A lower bound worked in full for H₂NBH with its H1–B–N–H2 dihedral at 70°, (3e, 3o)

The model geometry is planar Cs, with these bond lengths in Å: B–N 1.38; B–H1 1.20; N–H2 1.01; N–H3 1.01. Angles: H2–N–B 123°, H3–N–B 123°, H1–B–N 124°. Dihedral: H2–N–B–H1 0°. From there the two halves turn rigidly about B–N, until the dihedral H1–B–N–H2 is 70°. H is the Coulomb Hamiltonian of 3 electrons in the 3 natural orbitals of a doublet CASSCF/def2-SVP solution, with 6 inner orbitals kept full.

Orbitals (main atomic weights; outer means beyond the valence shells):
1: π(B–N); N 2p 72%, B 2p 15%
2: on B; B 2p 67%, B 2s 22%
3: partly outer

With E_pq = Σ_σ a†_pσ a_qσ, and leaving out the constant energy of the nuclei and inner orbitals, H = Σ h_pq E_pq + ½ Σ (pq|rs)(E_pq E_rs − δ_qr E_ps). The integrals below, rounded to whole millihartrees (mEh), define this finite model, whose lower bounds say nothing about the continuum. Those not related to them by permutation symmetry are zero.
h₁₁ = −1452, h₂₂ = −879, h₃₃ = −567, h₁₂ = −15, h₁₃ = −176, h₂₃ = −34
(11|11) = 623, (22|22) = 468, (33|33) = 569, (11|22) = 301, (11|33) = 577, (22|33) = 310
(12|12) = 18, (13|13) = 150, (23|23) = 14
(11|12) = 45, (11|13) = 180, (11|23) = 32, (12|13) = 30, (12|22) = −33, (12|33) = 38, (13|22) = −4, (13|23) = 22, (13|33) = 174, (22|23) = 2, (23|33) = 28

Enclose its lowest doublet energy E by a trial state and a certificate short enough to check.

Energy bounds are rounded outwards (lower ones down, upper ones up), and floors on eigenvalues and the certificate's constant are rounded down. Gaps come from the printed energies.

The determinant Φ with occupations |210⟩ has E₀ = 2h₁₁ + h₂₂ + (11|11) + 2(11|22) − (12|12) = −2576. These orthogonal functions have its spin:
E₃₁²Φ/2, with coupling to Φ (13|13) = 150, lies −2h₁₁ + 2h₃₃ − (11|11) + (33|33) − 2(11|22) + 2(22|33) + (12|12) − (23|23) = 1738 above it
E₂₁E₃₁Φ, with coupling to Φ (12|13) = 30, lies −2h₁₁ + h₂₂ + h₃₃ − (11|11) + (22|22) − 2(11|22) + 2(22|33) + (12|12) − (23|23) = 1325 above it
E₃₁E₃₂Φ, with coupling to Φ (13|23) = 22
On Φ and these, H − E₀ has the lower triangle [0; 150, 1738; 30, −4, 1325; 22, −39, 0, 1563]. The coefficients 1, −0.09, −0.02, −0.02 give E ≤ −2576 − 14.0018/1.0089 ≤ −2589.87. Full CI, which is numerically exact, gives E ≤ −2589.944, so the correlation energy E₀ − E is 13.944 mEh.

On 3 electrons, H is a sum over pairs of K = (h + h′)/2 + v, where h and h′ act on the pair's two electrons and v is their repulsion. A doublet has on average 1.5 singlet and 1.5 triplet pairs. Each costs at least K's lowest eigenvalue for its spin (the D condition). The normalized pair 11 has 2×(−1452)/2 + 623 = −829.0, and 12 has (−1452 − 879)/2 + 301 ± 18. Here are K's blocks, as rounded lower triangles, each with a floor on its eigenvalues that was proved by exact elimination.
Singlet 11, 12, 13, 22, 23, 33: [−829.0; 53.0, −846.5; 130.1, 45.0, −282.5; 18.0, −57.3, 0, −411.0; 42.4, −92.0, 52.5, −21.2, −399.0; 150.0, 31.1, 121.6, 14.0, 15.6, 2.0] ≥ −923.9
Triplet 12, 13, 23: [−882.5; −15.0, −582.5; 92.0, 8.5, −427.0] ≥ −901.3
So E ≥ −1.5×923.9 − 1.5×901.3 = −2737.8, a gap of 1060% of the correlation energy.

Holes give the Q condition. The full shell has the Fock elements F₁₁ = −1452 + 623 + 2×301 − 18 + 2×577 − 150 = 759, F₂₂ = −879 + 468 + 2×301 − 18 + 2×310 − 14 = 779, F₃₃ = −567 + 569 + 2×577 − 150 + 2×310 − 14 = 1612, F₁₂ = 51, F₁₃ = 170 and F₂₃ = 30, and the energy tr(h + F) = 252. Its 3 holes have −F for h and the same repulsion, and form 1.5 singlet and 1.5 triplet pairs.
Singlet 11, 12, 13, 22, 23, 33: [−136.0; 27.6, −450.0; 134.4, 47.0, −458.5; 18.0, −82.7, 0, −311.0; 42.4, −89.0, 34.5, −18.4, −871.5; 150.0, 31.1, 125.9, 14.0, 18.4, −1043.0] ≥ −1086.1
Triplet 12, 13, 23: [−486.0; −13.0, −758.5; 89.0, −9.5, −899.5] ≥ −918.2
So E ≥ 252 − 1.5×1086.1 − 1.5×918.2 ≥ −2754.5, a gap of 1180%.

Subtracting squares first does better. Let γ_pq = ⟨E_pq⟩ and Γ_pq,rs = Σ_στ ⟨a†_pσ a†_qτ a_sτ a_rσ⟩ = Γ_qp,sr = Γ_rs,pq in a real state, so that ⟨H⟩ = Σ h_pq γ_pq + ½ Σ (pr|qs) Γ_pq,rs. ‖B‖² is ⟨B†B⟩ summed over any spin components, P†_pq = a†_p↑a†_q↓ + a†_q↑a†_p↓ (one term if p = q), and σ_pq = a†_p σ a_q with Pauli's matrices.
s₁ = ‖P†₁₁ + 0.38P†₁₃ + 0.26P†₁₂ + 0.1P†₃₃‖² = 1.434 − 1.212γ₁₁ − 0.0676γ₂₂ − 0.1544γ₃₃ − 0.52γ₁₂ − 0.836γ₁₃ − 0.1976γ₂₃ + 0.5Γ₁₁,₁₁ + 0.0676Γ₁₂,₁₂ + 0.0676Γ₁₂,₂₁ + 0.1444Γ₁₃,₁₃ + 0.1444Γ₁₃,₃₁ + 0.005Γ₃₃,₃₃ + 0.52Γ₁₁,₁₂ + 0.76Γ₁₁,₁₃ + 0.1Γ₁₁,₃₃ + 0.1976Γ₁₂,₁₃ + 0.1976Γ₁₂,₃₁ + 0.052Γ₁₂,₃₃ + 0.076Γ₁₃,₃₃
s₂ = ‖σ₁₁ − 0.23σ₁₃ + 0.02σ₃₁ + 0.01σ₂₁‖² = 3.0015γ₁₁ + 0.1587γ₃₃ − 1.38γ₁₃ − 3Γ₁₁,₁₁ − 0.0002Γ₁₂,₁₂ − 0.0001Γ₁₂,₂₁ − 0.1066Γ₁₃,₁₃ − 0.0533Γ₁₃,₃₁ − 0.06Γ₁₁,₁₂ + 1.26Γ₁₁,₁₃ + 0.0138Γ₁₁,₂₃ + 0.0276Γ₁₁,₃₃ − 0.0008Γ₁₂,₁₃ − 0.0004Γ₁₂,₃₁
s₃ = ‖P†₁₁ + 0.09P†₃₃ + 0.03P†₂₃ + 0.02P†₂₂‖² = 1.0103 − γ₁₁ − 0.0013γ₂₂ − 0.009γ₃₃ − 0.0066γ₂₃ + 0.5Γ₁₁,₁₁ + 0.0002Γ₂₂,₂₂ + 0.0009Γ₂₃,₂₃ + 0.0009Γ₂₃,₃₂ + 0.00405Γ₃₃,₃₃ + 0.02Γ₁₁,₂₂ + 0.06Γ₁₁,₂₃ + 0.09Γ₁₁,₃₃ + 0.0012Γ₂₂,₂₃ + 0.0018Γ₂₂,₃₃ + 0.0054Γ₂₃,₃₃
s₄ = ‖P†₁₃ − 0.35P†₁₁ − 0.09P†₁₂ − 0.03P†₃₃‖² = 2.1396 − 1.1306γ₁₁ − 0.0081γ₂₂ − 1.0009γ₃₃ − 0.063γ₁₂ + 0.76γ₁₃ + 0.18γ₂₃ + 0.06125Γ₁₁,₁₁ + 0.0081Γ₁₂,₁₂ + 0.0081Γ₁₂,₂₁ + Γ₁₃,₁₃ + Γ₁₃,₃₁ + 0.00045Γ₃₃,₃₃ + 0.063Γ₁₁,₁₂ − 0.7Γ₁₁,₁₃ + 0.0105Γ₁₁,₃₃ − 0.18Γ₁₂,₁₃ − 0.18Γ₁₂,₃₁ + 0.0054Γ₁₂,₃₃ − 0.06Γ₁₃,₃₃

In ⟨H⟩ − 299.7s₁ − 108.4s₂ − 866.9s₃ − 40.9s₄, these coefficients change:
constant: −1.434×299.7 − 1.0103×866.9 − 2.1396×40.9 ≥ −1393.11
γ₁₁: −1452 + 1.212×299.7 − 3.0015×108.4 + 866.9 + 1.1306×40.9 ≈ −500.98
γ₂₂: −879 + 0.0676×299.7 + 0.0013×866.9 + 0.0081×40.9 ≈ −857.28
γ₃₃: −567 + 0.1544×299.7 − 0.1587×108.4 + 0.009×866.9 + 1.0009×40.9 ≈ −489.19
γ₁₂: −30 + 0.52×299.7 + 0.063×40.9 ≈ 128.42
γ₁₃: −352 + 0.836×299.7 + 1.38×108.4 − 0.76×40.9 ≈ 17.06
γ₂₃: −68 + 0.1976×299.7 + 0.0066×866.9 − 0.18×40.9 ≈ −10.42
Γ₁₁,₁₁: 311.5 − 0.5×299.7 + 3×108.4 − 0.5×866.9 − 0.06125×40.9 ≈ 50.89
Γ₁₂,₁₂: 301 − 0.0676×299.7 + 0.0002×108.4 − 0.0081×40.9 ≈ 280.43
Γ₁₂,₂₁: 18 − 0.0676×299.7 + 0.0001×108.4 − 0.0081×40.9 ≈ −2.58
Γ₁₃,₁₃: 577 − 0.1444×299.7 + 0.1066×108.4 − 40.9 ≈ 504.38
Γ₁₃,₃₁: 150 − 0.1444×299.7 + 0.0533×108.4 − 40.9 ≈ 71.6
Γ₂₂,₂₂: 234 − 0.0002×866.9 ≈ 233.83
Γ₂₃,₂₃: 310 − 0.0009×866.9 ≈ 309.22
Γ₂₃,₃₂: 14 − 0.0009×866.9 ≈ 13.22
Γ₃₃,₃₃: 284.5 − 0.005×299.7 − 0.00405×866.9 − 0.00045×40.9 ≈ 279.47
Γ₁₁,₁₂: 90 − 0.52×299.7 + 0.06×108.4 − 0.063×40.9 ≈ −61.92
Γ₁₁,₁₃: 360 − 0.76×299.7 − 1.26×108.4 + 0.7×40.9 ≈ 24.27
Γ₁₁,₂₂: 18 − 0.02×866.9 ≈ 0.66
Γ₁₁,₂₃: 60 − 0.0138×108.4 − 0.06×866.9 ≈ 6.49
Γ₁₁,₃₃: 150 − 0.1×299.7 − 0.0276×108.4 − 0.09×866.9 − 0.0105×40.9 ≈ 38.59
Γ₁₂,₁₃: 64 − 0.1976×299.7 + 0.0008×108.4 + 0.18×40.9 ≈ 12.23
Γ₁₂,₃₁: 60 − 0.1976×299.7 + 0.0004×108.4 + 0.18×40.9 ≈ 8.18
Γ₁₂,₃₃: 44 − 0.052×299.7 − 0.0054×40.9 ≈ 28.19
Γ₁₃,₃₃: 348 − 0.076×299.7 + 0.06×40.9 ≈ 327.68
Γ₂₂,₂₃: 4 − 0.0012×866.9 ≈ 2.96
Γ₂₂,₃₃: 14 − 0.0018×866.9 ≈ 12.44
Γ₂₃,₃₃: 56 − 0.0054×866.9 ≈ 51.32
Sharing each, unrounded, among its equal moments gives new integrals, and a new K.
Singlet 11, 12, 13, 22, 23, 33: [−399.19; 1.62, −401.28; 23.19, 7.60, 80.89; 0.66, −1.27, 0, −389.63; 4.59, 0.26, 92.11, −1.59, −350.80; 38.59, 19.94, 237.73, 12.44, 32.60, 69.75] ≥ −402.44
Triplet 12, 13, 23: [−396.12; −0.58, −62.31; −0.26, 48.11, −377.24] ≥ −396.13
So E ≥ −1393.11 − 1.5×402.44 − 1.5×396.13 ≥ −2590.97, a gap of 7.4%, and with the short trial state −2590.97 ≤ E ≤ −2589.87.

What each square buys, with the weights optimized afresh each time:
square | E ≥ with those up to it | E ≥ with all but it
s₁ | −2651.4 | −2724.9
s₂ | −2606.6 | −2645.7
s₃ | −2592.9 | −2606.6
s₄ | −2591.0 | −2592.9

A semidefinite program over all squares of aa, a†a† and a†a (DQG) certifies −2590.007 (a gap of 0.45%, in 0.02 s). Adding T1 and T2′, the sums of two squares of cubic operators whose three-electron terms cancel, gives −2589.945 (exact but for rounding).